Confining the equilibrium size of ³T₂ in two electrons on five charges 1/2 (centred tetrahedron)

Two electrons move in the continuum around fixed point charges: X(2), X(3), X(4) and X(5) form a regular tetrahedron, at a distance R from X(1) at its centre. In atomic units Ĥ = h₁ + h₂ + 1/r₁₂ + C/R, with h = −∇²/2 − (1/2)/r_X(1) − (1/2)/r_X(2) − (1/2)/r_X(3) − (1/2)/r_X(4) − (1/2)/r_X(5). Here C/R is the centres' exact repulsion, so C is 4·(1/4)/1 + 6·(1/4)/1.633 ≈ 1.919. The point group is Td, with X(1) at (0, 0, 0)R and X(2) at (0.58, 0.58, 0.58)R and the others placed by symmetry. E(R) is the lowest level in ³T₂ (transforming like z). Where is its minimum, with the shape held fixed?

Bounds are rounded outwards (lower ones down, upper ones up), C is rounded down in the bound for small R, and each chord's constant term comes from its rounded slope. Gaps and percentages come from the printed numbers, and the gaps are rounded up.

At each size, h is replaced by certified lower bounds on its levels, and 1/r₁₂ by the smaller (Q r₁₂ Q)⁻¹ on a set Q of orbital pairs. That is Bazley's lower bound on E, and it also gives a ρ below the next level. A normalized ψ of K correlated Gaussians gives the upper bound λ, with residual r = (Ĥ − λ)ψ. For a shift c that makes Ĥ + c positive, (Ĥ − E)(Ĥ − ρ)/(Ĥ + c) ≥ 0. This weighted form of Temple's inequality puts E within the gap μ(ρ + c)/(ρ − λ) of λ, for a certified μ ≥ ⟨r|(Ĥ + c)⁻¹|r⟩, rounded up far enough to cover the rounding of λ. An uncertified scan with a small basis locates the well and guides the choice of sizes. At R = 3, where ρ = −0.262 and c = 1.491:

K | λ | weighted gap
8 | −0.4131 | 0.00356·1.229/0.1511 ≤ 0.0290
16 | −0.41457 | 0.000804·1.229/0.15257 ≤ 0.00648
32 | −0.414887 | 0.000122·1.229/0.152887 ≤ 0.000981
64 | −0.414929 | 1.67×10⁻⁵·1.229/0.152929 ≤ 0.000135
128 | −0.4149347 | 2.59×10⁻⁶·1.229/0.1529347 ≤ 0.0000209

The well's lowest upper bound is U = −0.4149347, at R = 3. Other sizes, each with its own c, can do with fewer Gaussians where they lie well above that:

R | Bazley | ρ | K | λ | weighted gap | best lower bound L | seconds
1.3 | −0.1932 | 0.004 | 8 | −0.1864 | 0.00547·2.449/0.1904 ≤ 0.0704 | −0.1932 | 21
2.4 | −0.4058 | −0.231 | 32 | −0.40379 | 0.000125·1.42/0.17279 ≤ 0.00103 | −0.40482 | 30
2.85 | −0.4161 | −0.256 | 128 | −0.4143917 | 2.74×10⁻⁶·1.261/0.1583917 ≤ 0.0000219 | −0.4144136 | 110
2.96 | −0.4165 | −0.261 | 128 | −0.4148936 | 2.63×10⁻⁶·1.241/0.1538936 ≤ 0.0000213 | −0.4149149 | 110
3 | −0.4166 | −0.262 | 128 | −0.4149347 | 2.59×10⁻⁶·1.229/0.1529347 ≤ 0.0000209 | −0.4149556 | 110
3.045 | −0.4164 | −0.263 | 128 | −0.4148998 | 2.98×10⁻⁶·1.217/0.1518998 ≤ 0.0000239 | −0.4149237 | 100
3.14 | −0.4160 | −0.265 | 128 | −0.4145721 | 2.53×10⁻⁶·1.194/0.1495721 ≤ 0.0000202 | −0.4145923 | 120
3.6 | −0.4107 | −0.298 | 64 | −0.409425 | 1.59×10⁻⁵·1.1/0.111425 ≤ 0.000157 | −0.409582 | 46
5.8 | −0.3650 | −0.311 | 8 | −0.3620 | 0.00344·0.799/0.0510 ≤ 0.0539 | −0.3650 | 20
12 | −0.2958 | −0.278 | 8 | −0.2926 | 0.00294·1.073/0.0146 ≤ 0.2161 | −0.2958 | 20
25 | −0.2884 | −0.290 | 32 | −0.270 | no bound | −0.2884 | 33

Scaling lengths by R turns R²Ĥ into a kinetic energy plus R times a fixed potential, so R²E is concave and lies above its chords. Between sizes a and b, R²(E − U) is therefore at least its own chord less |U|(R − a)(b − R). Give each size with L > U the reach w = R√((L − U)/|U|), rounded down. By Cauchy–Schwarz, E stays above U between two sizes whose reaches add up to more than the step between them:

R | L − U | w | w + next w, against the step
1.3 | 0.2217347 | 0.95 | 1.324 > 1.1
2.4 | 0.0101147 | 0.374 | 0.474 > 0.45
2.85 | 0.0005211 | 0.1 | 0.1204 > 0.11
2.96 | 0.0000198 | 0.0204 | —
3 | −0.0000209 | no reach | —
3.045 | 0.0000110 | 0.0156 | 0.1058 > 0.095
3.14 | 0.0003424 | 0.0902 | 0.4982 > 0.46
3.6 | 0.0053527 | 0.408 | 2.418 > 2.2
5.8 | 0.0499347 | 2.01 | 8.43 > 6.2
12 | 0.1191347 | 6.42 | 20.22 > 13
25 | 0.1265347 | 13.8 | —

For small R, uniting the centres and dropping the electrons' repulsion (1s 2s, charge 5/2) gives E ≥ −3.90625 + 1.9185/R, which is at least −0.07 up to R = 0.5. Its reach there is 0.455, and 1.405 > 0.8 joins it to R = 1.3. For large R, the lowest level of h is above −0.2051 at R = 25 and never falls on stretching (Lieb and Simon), so from there on E ≥ −0.4102 > U. Over all R, then, E is lowest between R = 2.96 and 3.045 (±1.4%). The chords there, rounded down to R²E ≥ 3.7115507 − 2.4820504R and 3.7709010 − 2.5018338R, keep E above −0.414960 and −0.414966, so that minimum is in [−0.414966, −0.4149347]. The minimum is between 0.1649347 and 0.164966 below separated centres with one 1s electron on a charge 1/2 and one 1s electron on another charge 1/2 (−1/8 − 1/8 = −0.25), a depth known to ±0.0095%. Other ways of breaking up, or of changing shape, may lie lower. Bazley's bounds alone first exceed U at R = 2.4 and 3.6, going outwards.